A massless particle in a potential that changes its power: local-energy bounds for a nonlocal operator

In the continuum in three dimensions (ħ = c = 1), H = |p| + V(r), where |p| = √(−∇²) and V = 30r²/√(1 + r²). Bound the lowest level E for ℓ = 0, ℓ = 1 and ℓ = 3. Gaps are relative to the kinetic energy.

Bounds are rounded outwards (lower ones down, upper ones up). Gaps come from the printed numbers.

Dividing out r^ℓ turns each sector into the radial problem in D = 3 + 2ℓ dimensions. The kernel of |p| is negative off the diagonal, so Barta's inequality survives: E ≥ inf L, with L = V + (|p|ψ)/ψ, for any positive ψ. Take ψ = z^h Q(z), with z = a²/(a² + r²), h = (D + 1)/2 and a polynomial Q. Since z^h is the Poisson kernel, |p| acts on it by a derivative in a, and further derivatives give |p|z^(h+j) = z^h Tⱼ(z)/a, with T₀ = 2hz − 1 and Tⱼ₊₁ = Tⱼ + [Tⱼ/2 − (1 − z)(hTⱼ + zTⱼ′)]/(h + j). For each number of terms, a is chosen anew and linear programs choose Q, which is rounded to integers, and interval arithmetic proves each infimum. The tables show L at a few radii, the Ritz upper bound from the same functions, and the gap between the two bounds.

For ℓ = 0, D = 3, and the recursion starts with T₀ = −1 + 4z, T₁ = −1/4 − 2z + 6z², T₂ = −1/8 − z/2 − 3z² + 8z³ and T₃ = −5/64 − z/4 − 3z²/4 − 4z³ + 10z⁴.
- a = 0.4 and Q = 1 give L = V + (−5 + 20z)/2 ≥ 6.47, tightest at r ≈ 0.28. This ψ has ⟨|p|⟩ = 15/4 and ⟨V⟩ ≈ 4.0125.
- a = 0.5 and Q = 1 + 1767z give L = V + (−1771 − 14120z + 42408z²)/(2Q) ≥ 6.72, tightest at r ≈ 0.30.
- a = 0.6 and Q = 1 − 7z + 67z² give L = V + (−305 − 620z − 9720z² + 21440z³)/(24Q) ≥ 6.88, tightest at r ≈ 0.32.
- a = 0.6 and Q = 21 − 136z + 310z² − 120z³ give L = V + (−655 + 9240z − 66240z² + 118400z³ − 48000z⁴)/(24Q) ≥ 7.08, tightest at r ≈ 0 and 0.31.
- a = 0.8 and Q = 142 − 1418z + 5721z² − 11101z³ + 10548z⁴ − 2719z⁵ give L ≥ 7.0961, tightest at r ≈ 0.23 and 0.51.
terms | L(0.05) | L(0.15) | L(0.3) | L(0.6) | L(1.5) | lower | upper | gap | lower bound's time
1 | 7.42 | 6.93 | 6.49 | 9.84 | 35.61 | 6.47 | 7.763 | 28% | 7 ms
2 | 7.45 | 7.13 | 6.73 | 8.96 | 29.68 | 6.72 | 7.123 | 8.7% | 0.1 s
3 | 7.35 | 7.16 | 6.89 | 8.19 | 20.92 | 6.88 | 7.103 | 4.8% | 0.1 s
4 | 7.083 | 7.089 | 7.081 | 7.124 | 35.59 | 7.08 | 7.1003 | 0.44% | 0.2 s
6 | 7.0972 | 7.0965 | 7.0964 | 7.1019 | 25.60 | 7.0961 | 7.09796 | 0.040% | 0.3 s
With up to eight terms Ritz reaches 7.09793, which leaves a gap of 0.040% of the kinetic energy, itself about 4.63.

For ℓ = 1, D = 5, and the recursion starts with T₀ = −1 + 6z, T₁ = −1/6 − 2z + 8z², T₂ = −1/16 − 3z/8 − 3z² + 10z³ and T₃ = −1/32 − 3z/20 − 3z²/5 − 4z³ + 12z⁴.
- a = 0.4 and Q = 1 give L = V + (−5 + 30z)/2 ≥ 9.43, tightest at r ≈ 0.38. This ψ has ⟨|p|⟩ = 25/4 and ⟨V⟩ ≈ 4.2027.
- a = 0.5 and Q = 1 + 11z give L = V + (−17 − 96z + 528z²)/(3Q) ≥ 9.66, tightest at r ≈ 0.38.
- a = 0.6 and Q = 1 − 12z + 332z² give L = V + (−395 − 1890z − 21840z² + 66400z³)/(12Q) ≥ 9.86, tightest at r ≈ 0.38.
- a = 0.6 and Q = 6 − 46z + 117z² − 54z³ give L = V + (−475 + 11067z − 82392z² + 166320z³ − 77760z⁴)/(72Q) ≥ 10.12, tightest at r ≈ 0 and 0.40.
- a = 0.8 and Q = 550 − 5733z + 23969z² − 49112z³ + 48713z⁴ − 14272z⁵ give L ≥ 10.15913, tightest at r ≈ 0, 0.33 and 0.59.
terms | L(0.06) | L(0.2) | L(0.4) | L(0.8) | L(2) | lower | upper | gap | lower bound's time
1 | 12.28 | 10.68 | 9.46 | 15.49 | 51.74 | 9.43 | 10.453 | 16% | 9 ms
2 | 11.41 | 10.48 | 9.68 | 14.80 | 49.45 | 9.66 | 10.206 | 8.3% | 0.1 s
3 | 10.91 | 10.38 | 9.87 | 13.30 | 29.37 | 9.86 | 10.175 | 4.8% | 0.2 s
4 | 10.135 | 10.187 | 10.121 | 10.226 | 53.51 | 10.12 | 10.1626 | 0.65% | 0.2 s
6 | 10.15940 | 10.15992 | 10.15953 | 10.2038 | 53.89 | 10.15913 | 10.16034 | 0.018% | 0.5 s
With up to eight terms Ritz reaches 10.16029, which leaves a gap of 0.018% of the kinetic energy, itself about 6.59.

For ℓ = 3, D = 9, and the recursion starts with T₀ = −1 + 10z, T₁ = −1/10 − 2z + 12z², T₂ = −1/40 − z/4 − 3z² + 14z³ and T₃ = −1/112 − z/14 − 3z²/7 − 4z³ + 16z⁴.
- a = 0.5 and Q = 1 give L = V + (−2 + 20z) ≥ 14.58, tightest at r ≈ 0.44. This ψ has ⟨|p|⟩ = 9 and ⟨V⟩ ≈ 6.4429.
- a = 0.6 and Q = 1 + 3876z give L = V + (−1943 − 38710z + 232560z²)/(3Q) ≥ 14.72, tightest at r ≈ 0.42.
- a = 0.8 and Q = 3 − 11z + 11z² give L = V + (−87 + 1970z − 6600z² + 6160z³)/(32Q) ≥ 14.97, tightest at r ≈ 0.26 and 0.62.
- a = 0.8 and Q = 1 + 3969z − 17856z² + 22076z³ give L = V + (−20805 − 705720z + 12842880z² − 47360320z³ + 49450240z⁴)/(112Q) ≥ 15.105, tightest at r ≈ 0.43 and 0.73.
terms | L(0.08) | L(0.25) | L(0.5) | L(1) | L(2.5) | lower | upper | gap | lower bound's time
1 | 17.69 | 15.82 | 14.71 | 23.21 | 68.40 | 14.58 | 15.443 | 8.9% | 8 ms
2 | 16.34 | 15.33 | 14.90 | 22.55 | 64.35 | 14.72 | 15.176 | 4.7% | 0.1 s
3 | 15.02 | 14.98 | 15.04 | 24.71 | 70.30 | 14.97 | 15.243 | 2.8% | 0.2 s
4 | 15.453 | 15.237 | 15.120 | 20.704 | 69.26 | 15.105 | 15.1467 | 0.43% | 0.2 s
With up to eight terms Ritz reaches 15.1456, which leaves a gap of 0.42% of the kinetic energy, itself about 9.74.

The step from ℓ = 0 to ℓ = 1 is between 3.0612 and 3.0642.